The 3dπ level of Be³⁺ beside an antiproton at R = 3 bohr

An electron in ℝ³ has H = −½Δ − 4/r_A + 1/r_B in atomic units, with A and B fixed 3 apart. In ξ = (r_A+r_B)/3 and η = (r_B−r_A)/3, 3dπ has axial angular momentum m = 1, no node in ξ and one node in η. We enclose the 3dπ eigenvalue E.

Bounds are rounded outwards (lower ones down, upper ones up). Gaps and percentages come from the printed numbers, unless stated otherwise.

At R = 0 the level is the 3d state of charge 3, at −1/2. At large R, 3dπ becomes A's n = 3 parabolic state with n₁ = 0, n₂ = 1, at −8/9.

With E = −(2/9)p², 2r_Ar_B(H−E) splits into
X = −∂(ξ²−1)∂ + 1/(ξ²−1) + p²(ξ²−1) − 9ξ on ξ > 1 and Y = −∂(1−η²)∂ + 1/(1−η²) + p²(1−η²) − 15η on |η| < 1.
Let α be X's lowest eigenvalue, and β Y's second. Both grow with p, and they cancel at the p of 3dπ. So any p and λ with α ≥ λ ≥ −β prove E ≥ −(2/9)p², and the reverse inequalities prove the reverse.

For a lower bound take p = 1.6 and λ = −6.65, and put ν = 9/2p = 45/16 and x = 3.2(ξ−1). Expand in Laguerre functions, f = √x e^(−x/2) Σ cₖLₖ⁽¹⁾(x), whose squared norms go as the binomials C(k+1,1). X is the diagonal 6.4(k+1) − ν(ν−1) − 9, plus D†D with D = x d/dx + x/2 − 29/16, minus 1.6/(x+6.4). D†D is a sum of squares that link neighbouring k. The last term is −1/4 plus more squares, since f²x/(x+6.4) is the minimum of (f−d)² + xd²/6.4 over a second series d with coefficients dₖ. Dropping the squares that reach k ≥ 2 can only lower X + 6.65. It leaves a diagonal tail ≥ 11.5 and this form, exact in the proof and rounded here:
−1.298c₀² + 10.20c₁² + (1.313c₀ + 2c₁)² + 0.25(c₀ − d₀)² + 0.5(c₁ − d₁)² + 0.07813(d₀ − d₁)².
Gaussian elimination, here and below on the exact form, gives the pivots 0.328 (d₀), 0.485 (c₀), 0.552 (d₁), 0.426 (c₁). Each negative one counts an eigenvalue under λ, and with no negative pivot, α ≥ −6.65.

On series Σ (2l+1)uₗPₗ⁽¹⁾(η) of associated Legendre functions, Y − 6.65 has the form Σ C(l+1,2)[(2l+1)(l²+l−21.65)uₗ² + 15(l+2)(uₗ−uₗ₊₁)² + 2.56(l+2)(l+3)(uₗ−uₗ₊₂)²/(2l+3)]. Dropping the squares that reach l ≥ 8 leaves a tail ≥ 50.35 and this symmetric 7×7 band matrix:
l | diagonal | to l+1 | to l+2 | pivot
1 | −7.806 | −45 | −6.144 | −7.81
2 | 12.19 | −180 | −21.94 | 272
3 | 282.0 | −450 | −51.2 | 210
4 | 1321 | −900 | −97.75 | 304
5 | 4069 | −1575 | −165.4 | 684
6 | 9748 | −2520 | – | 4437
7 | 17112 | – | – | 15072
With one negative pivot, β ≥ 6.65 and E ≥ −(2/9)(1.6)² ≥ −0.5689.

For an upper bound keep every square, but set the coefficients with k ≥ 2 or l ≥ 8 to zero, which can only raise α and β. At p = 1.59, λ = −6.7 and ν = 150/53, X + 6.7 gives
−1.370c₀² + 9.980c₁² + (1.330c₀ + 2c₁)² + 2(0.3302c₁)² + 0.25(c₀ − d₀)² + 0.5(c₁ − d₁)² + 0.07862(d₀ − d₁)² + 0.2358d₁²,
which is about −0.42 at (d₀, c₀, d₁, c₁) = (4, 5, 0, −1), so α < −6.7. Y − 6.7 gives Σ C(l+1,2)[(2l+1)(l²+l−21.7)uₗ² + 15(l+2)(uₗ−uₗ₊₁)² + 2.5281(l+2)(l+3)(uₗ−uₗ₊₂)²/(2l+3)]:
l | diagonal | to l+1 | to l+2 | pivot
1 | −8.033 | −45 | −6.067 | −8.03
2 | 11.17 | −180 | −21.67 | 263
3 | 279.2 | −450 | −50.56 | 203
4 | 1315 | −900 | −96.53 | 261
5 | 4058 | −1575 | −163.4 | 97.8
6 | 9988 | −2520 | – | −28962
7 | 21244 | – | – | 22124
With 2 negative pivots, β < 6.7 and E < −0.5618.

Keeping N Laguerre and L Legendre terms, and tuning p, gives these bounds on E. The spreads are the distances between the two bounds on α, and on β, at the true p.
N | L | α spread | β spread | lower | upper | gap/(−E) | time
0 | 0 | – | – | −4.62 | none | – | 6 ms
2 | 3 | 0.007 | 5 | −0.814 | −0.459 | 63% | 9 ms
2 | 5 | 0.007 | 0.5 | −0.597 | −0.562 | 6.2% | 8 ms
2 | 7 | 0.007 | 0.002 | −0.56575 | −0.56520 | 0.097% | 9 ms
3 | 9 | 6×10⁻⁵ | 1×10⁻⁶ | −0.5653440 | −0.5653401 | 0.00069% | 8 ms
4 | 9 | 2×10⁻⁶ | 1×10⁻⁶ | −0.56534159 | −0.56534136 | 4.1×10⁻⁵% | 8 ms
5 | 11 | 1×10⁻⁷ | 3×10⁻¹⁰ | −0.5653414197 | −0.5653414117 | 1.4×10⁻⁶% | 8 ms
The first row, with no squares, solves 4p + 4.5/p − 20.25/p² = 18.25. With long cuts but one whole group of squares omitted, the bound is −2.38 without 15(1−η) (321% too low), −0.737 without p²(1−η²) (30% too low), −0.633 without D†D (12% too low) and −0.5697 without the differences of the dₖ (0.77% too low).

Uncertified, the eigenfunctions of X and Y for 3dπ have ⟨ξ⟩ = 1.882, ⟨ξ²⟩ = 3.882, ⟨η⟩ = 0.281 and ⟨η²⟩ = 0.271. So ⟨1/r_A⟩ = (2/3)(1.882 + 0.281)/(3.882 − 0.271) = 0.399, ⟨1/r_B⟩ = (2/3)(1.882 − 0.281)/(3.882 − 0.271) = 0.296. Their unrounded values give ⟨−½Δ⟩ = 0.736 and, by the virial theorem, dE/dR = −0.057.

Going through the united atom's n = 3 shell, cuts that reach a gap of 0.01% before rounding give:
level | ξ, η nodes | p | N | L | E
3sσ | 2, 0 | 1.8 | 6 | 7 | [−0.70469, −0.70464]
3pσ | 1, 1 | 1.7 | 4 | 8 | [−0.62809, −0.62805]
3pπ | 1, 0 | 1.7 | 4 | 7 | [−0.67357, −0.67354]
3dσ | 0, 2 | 1.4 | 3 | 9 | [−0.44306, −0.44302]
3dπ | 0, 1 | 1.6 | 3 | 8 | [−0.56535, −0.56534]
3dδ | 0, 0 | 1.7 | 3 | 6 | [−0.63031, −0.63026]
This proves 3sσ < 3pπ < 3dδ < 3pσ < 3dπ < 3dσ.